Three bosons in a lattice of five wells, in one dimension

Three bosons (ħ = m = 1) move in the continuum between hard walls at x = ±5, in the potential v(x) = −cos(πx). They have the softened dipolar repulsion w(r) = 1/(r² + 0.5625)^(3/2). E is the lowest level, and E′ the second level.

Bounds, including those on one-particle levels and Onsager's cost, are rounded outwards (lower ones down, upper ones up). Gaps come from the printed numbers.

The lowest one-particle levels are:
orbital | free wavenumber | energy to first order in v | certified at least
1 | (1/10)π | 0.049 + 0 | −0.055
2 | (1/5)π | 0.197 + 0 | 0.080
3 | (3/10)π | 0.444 + 0 | 0.294
4 | (2/5)π | 0.790 + 0 | 0.554
5 | (1/2)π | 1.234 − 0.500 | 0.709
Dropping w gives E ≥ −3 × 0.055 = −0.165.

Onsager: w is positive definite, so the three particles with countercharges 0.4, 0.4 and 0.4 at −3, 0 and 3 have energy ≥ 0, self-terms included. In place of their repulsion, v gains 0.4w(|x + 3|) + 0.4w(|x|) + 0.4w(|x − 3|), at a cost of ½(3 + 0.4² + 0.4² + 0.4²)w(0) + 0.32w(3) + 0.16w(6) ≤ 4.136. The new levels give E ≥ 3 × 0.374 − 4.136 = −3.014, worse than dropping w.

A preliminary trial state gives E ≤ 0.44. Bazley's inequality w ≥ P[P(w + c)⁻¹P]⁻¹P − c holds for any projection P and shift c > 0. If P keeps the orbital products with energy under the cutoff 0.44 + 3c, all others stay at or above 0.44, and a finite matrix gives the bound. Projected singly, the pairs in the orbitals (1,1,1), even or odd under exchange, would trade means for harmonic means:
pair | number | ⟨w⟩ | 1/⟨1/(w + 0.15)⟩ − 0.15
(1,1) even | 3 | 0.511 | 0.146
First order is about −0.165 + 3 × 0.511 ≈ 1.368. The cutoff 0.89 keeps 17 states and gives 0.355. The best trial state's main configurations in the first eight orbitals have these uncertified weights.
orbitals | energy | in that matrix's lowest state | in the best trial state
(1,1,1) | −3 × 0.055 = −0.165 | 0.5516 | 0.3733
(1,2,2) | −0.055 + 2 × 0.080 = 0.105 | 0.1944 | 0.2250
(1,1,3) | −2 × 0.055 + 0.294 = 0.184 | 0.1886 | 0.2048
(2,2,5) | 2 × 0.080 + 0.709 = 0.869 | 0.0210 | 0.0382
(3,3,3) | 3 × 0.294 = 0.882 | 0.0134 | 0.0377
(1,1,5) | −2 × 0.055 + 0.709 = 0.599 | 0.0152 | 0.0271
(2,3,4) | 0.080 + 0.294 + 0.554 = 0.928 | left out | 0.0222
all others | – | 0.0158 | 0.0717

Rayleigh–Ritz gives upper bounds, and gaps are relative to w's effect, 0.601.
c | cutoff | states | lower | upper | gap | time
0.15 | 0.89 | 17 | 0.35 | 0.57 | 37% | 20 ms
0.7 | 2.54 | 42 | 0.422 | 0.443 | 3.5% | 30 ms
2 | 6.44 | 145 | 0.4350 | 0.4369 | 0.32% | 30 ms
5 | 15.44 | 514 | 0.43622 | 0.43634 | 0.020% | 0.11 s
10 | 30.44 | 1385 | 0.4362965 | 0.4363030 | 0.0011% | 1.0 s
At the fixed cutoff 15.44, c = 0.25 gives 0.435639, c = 2.5 gives 0.436143, c = 5 gives 0.436224 and c = 5.5 gives only the omitted states' 15.44 − 3 × 5.5 = −1.06. Altogether 0.4362965 ≤ E ≤ 0.4363030.

The same method encloses the other states.
state | bound without w | main orbitals and weight | lower | upper | minus E
second level | −0.030 | (2,2,2), 30% | 0.7012101 | 0.7012181 | [0.2649071, 0.2649216]
third level | 0.105 | (1,2,4), 26% | 0.8924625 | 0.8924718 | [0.4561595, 0.4561753]

Other repulsions give:
w | E | E′ − E
0.1/(r² + 0.5625)^(3/2) | [−0.03222, −0.03218] | [0.16283, 0.16292]
0.25/(r² + 0.5625)^(3/2) | [0.10522, 0.10534] | [0.19627, 0.19656]
0.5/(r² + 0.5625)^(3/2) | [0.25731, 0.25748] | [0.22966, 0.23005]
1.5/(r² + 0.5625)^(3/2) | [0.54670, 0.54674] | [0.29074, 0.29084]